Frustrating spins 1/2 on an 11-site fragment of the face-centred cubic lattice

All 11 sites have spin s = 1/2. H = Σ J Sᵢ·Sⱼ over 20 bonds:
J = 1 on 1–2, 1–5, 2–7, 3–4, 3–7, 4–9, 5–7, 6–7, 7–8, 7–9, 7–10, 7–11
J = −1 on 2–5, 2–6, 3–8, 3–9, 5–10, 8–10, 9–11
J = x on 6–11
As x rises from 0, bound the first point x* at which the ground state's total spin changes.

Bounds are rounded outwards (lower ones down, upper ones up), and the intercepts and slopes of the states' lines are rounded up. Percentages come from the printed bounds.

Write H = A + xB. For x ≤ 0, Lieb–Mattis applies to the sublattices {1,4,7} and {2,3,5,6,8,9,10,11}, of spins 3×1/2 = 3/2 and 8×1/2 = 4, so S = 5/2. Let E be the lowest energy with S = 5/2, and F that of the other 5 sectors. Certified diagonalization (<0.1 s) gives, at x = 0:
S | multiplets | energy ≥ | slope ⟨B⟩ ≤
1/2 | 132 | −4.603 | −0.327
3/2 | 165 | −5.279 | −0.459
5/2 | 110 | −5.916 | 0.247
7/2 | 44 | −4.662 | 0.250
9/2 | 10 | −3.291 | 0.251
11/2 | 1 | 1.249 | 0.251

Split B into solvable pieces:
  S₆·S₁₁ ≥ −(1/2)×(1/2 + 1) = −0.75
So B ≥ −0.75. By Weyl, F ≥ −5.279 − 0.75x while E's state at x = 0 gives E ≤ −5.915 + 0.247x, so x* ≥ 0.636/0.997 ≥ 0.637.

E and F are concave, so they lie above their chords and below their states' lines ⟨A⟩ + x⟨B⟩. The spin holds while one of E's lines is under F's chords, and has changed once one of F's lines is under E's chords. A coarse scan first finds the spin changed at x = 1, so start there.
x = 1: E ≥ −5.671 with line −5.911 + 0.241x, and F ≥ −5.889 (S = 3/2) with line −5.203 − 0.684x.
  −5.911 + 0.241x minus F's chord is −0.632 at 0 and 0.219 at 1, so x* ≥ 1×0.632/0.851 ≥ 0.742.
  −5.203 − 0.684x minus E's chord is 0.713 at 0 and −0.216 at 1, so x* ≤ 1×0.713/0.929 ≤ 0.768.
x = 0.75: E ≥ −5.7313 with line −5.9136 + 0.2433x, and F ≥ −5.7199 (S = 3/2) with line −5.2226 − 0.6629x.
  [0, 0.75] is safe: at worst, at 0.75, −5.731 < −5.720.
  −5.9136 + 0.2433x minus F's chord is −0.011225 at 0.75 and 0.2187 at 1, so x* ≥ 0.75 + 0.25×0.011225/0.229925 ≥ 0.7622.
  −5.2226 − 0.6629x minus E's chord is 0.011525 at 0.75 and −0.2145 at 1, so x* ≤ 0.75 + 0.25×0.011525/0.226025 ≤ 0.7628.

So 0.7622 ≤ x* ≤ 0.7628. The width is 0.079% of the lower end, and Weyl's bound reached 84% of that end. To first order in x, S = 3/2 would cross at (−5.279 + 5.916)/(0.247 + 0.459) ≈ 0.902. Classical spins start to cant near 0.822. Further diagonalization finds a ground state with S = 3/2 at x = 0.765, 1, 1.5, 2, 3, 5 and 10.